Two protons and three neutrons in the 0d5/2 shell with a delta force: bounds on the lowest I = 5/2, T = 1/2 level

Two protons and three neutrons occupy one j = 5/2 orbit, a finite basis of 12 states, as in the simplest model of ²¹Ne on a ¹⁶O core. In MeV,
H = −2 n₀ − 1.09 n₁ − 0.46 n₂ − 0.61 n₃ − 0.19 n₄ − 0.95 n₅,
where n_J counts the pairs of angular momentum J = 0, …, 5 (isospin 1 for even J, 0 for odd). The pair energies are those of an attractive contact force, scaled and rounded. Bound E, the lowest of the four levels with total spin I = 5/2 and isospin T = 1/2.

Bounds are rounded outwards (lower ones down, upper ones up), and the certificate's collected terms down. Gaps and percentages come from the printed numbers.

⟨H⟩ depends only on the mean n_J ≥ 0, so minimizing it under any conditions that every state obeys bounds E from below. There are 5·4/2 = 10 pairs, so E ≥ 10·(−2) = −20. Written as a sum over pairs, T² fixes Y = n₀ + n₂ + n₄ at T(T + 1)/2 + 3·5·3/8 = 6. Likewise I² fixes X = 2 n₁ + 6 n₂ + 12 n₃ + 20 n₄ + 30 n₅ at I(I + 1) + 5·3·j(j + 1) = 35/4 + 525/4 = 140. These sum rules give −13.99, at n₀ = 5, n₄ = 1 and n₅ = 4.

The square of the rank-k multipole operator (k = 2, …, 5) can't be negative. Recoupled into pairs, it is G_k = 5 + 2 Σ R_k(J) n_J ≥ 0, with R_k(J) = −6(−1)^J{5/2 5/2 J; 5/2 5/2 k} (a 6j symbol). The isovector one (k ≥ 1) is G′_k = 15 + 2 (Σ_(J even) − 3 Σ_(J odd)) R_k(J) n_J ≥ 0. The SO(5) quasi-spin Casimir gives n₀ = [(5 − v)(13 − v)/4 + t(t + 1) − 3/4]/6 at seniority v and reduced isospin t. State counting allows (v, t) = (1, 1/2), (3, 1/2) and (5, 1/2), with n₀ = 2, 5/6 and 0, so n₀ ≤ 2.

Of these 10 inequalities the minimum violates four. Each step imposes the violated one that raises the bound most. Bounds come from the unrounded minima.
1. Imposing n₀ ≤ 2 gives E ≥ −9.66, at n₀ = 2, n₁ = 1/7, n₂ = 4 and n₅ = 27/7. In its place, G₅ (which was −5.0) would give −11.10, G′₁ (which was −12) would give −11.78 and G₃ (which was −5.0) would give −12.02.
2. G′₁ = 15 − (70 n₀ − 186 n₁ + 46 n₂ − 66 n₃ − 10 n₄ + 150 n₅)/35 is −10.0 there. Imposing G′₁ ≥ 0 gives E ≥ −9.35, at n₀ = 2, n₁ ≈ 0.9263, n₂ ≈ 2.433, n₄ ≈ 1.567 and n₅ ≈ 3.074. In its place, G₅ (which was −1.6) would give −9.43.
Now all 10 hold. For a certificate, subtract the conditions with rounded multipliers, collect terms, and give all 10 pairs the lowest coefficient:
H ≥ H − 1.424 (2 − n₀) − 0.03125 G′₁ − 0.7743 (Y − 6) − 0.01571 (X − 140)
≥ 3.5284 − 1.2878 n₀ − 1.2875 n₁ − 1.2875 n₂ − 0.8575 n₃ − 1.2875 n₄ − 1.2874 n₅
≥ 3.5284 − 10·1.2878 ≥ −9.35.
Leaving out one group at a time, the linear program falls to −10.05 without seniority and to −9.43 without the G′_k, and can spare the even-rank G_k or the odd-rank G_k.

Trial states in this sector bound E from above. The one of seniority 1, with n_J ≈ 2.00, 0.57, 1.43, 1.33, 2.57, 2.10, gives E ≤ −8.57. One of greatest G₂, with n_J ≈ 1.61, 0.97, 2.24, 0.51, 2.15, 2.52, gives E ≤ −8.42. The best I = 5/2, T = 1/2 vector in 28 determinants (7 ms), with n_J ≈ 1.94, 0.74, 1.68, 0.94, 2.38, 2.32, gives E ≤ −8.68. The best vector's excess of 0.67 MeV over −9.35 comes from the certificate's terms (multiplier times value in the unrounded state), led by 0.4303·0.944 for n₃ (61%), 0.03125·5.39 for G′₁ (25%) and 1.424·0.0630 for (2 − n₀) (13%). The other 1% is rounding and smaller terms.

For O of the form a†a†a† (T1) or a†a†a (T2), the three-body terms of O†O + OO† ≥ 0 cancel, which leaves 25 matrix conditions on the n_J, of size ≤ 6. Step 2 violates ten, above all T2 at rank 7/2 and isospin 1/2. That one implies −77 n₀ + 230 n₁ − 23 n₂ + 186 n₃ + 36 n₄ − 55 n₅ ≥ 0, where step 2 has −110, and this cut alone gives −9.24. With all 25, a minimum (uncertified) has n_J ≈ 2.00, 0.95, 1.95, 0.34, 2.05, 2.71.
conditions | E ≥ | gap | time
sum rules | −13.99 | 186% | <1 ms
linear program | −9.35 | 24% | <1 ms
+ T1 | −9.26 | 20% | 10 ms
+ T2 | −9.11 | 15% | 30 ms
Gaps to the upper bound are shares of the 2.85 MeV of binding below −5.83, the mean energy of all T = 1/2 states. So −9.11 ≤ E ≤ −8.68 MeV, with the lower bound from the T2 row, whose own certificate isn't printed.

For 5 nucleons and I = 5/2, each isospin has its own value of Y, and so its own two lower bounds and upper bound:
T | levels | linear program | + T1, T2 | E ≤
1/2 | 4 | −9.35 | −9.11 | −8.68
3/2 | 2 | −7.45 | −7.30 | −6.91
5/2 | 1 | −4.01 | −4.01 | −4.00
This proves that T = 1/2 lies lowest, by at least 1.38 MeV.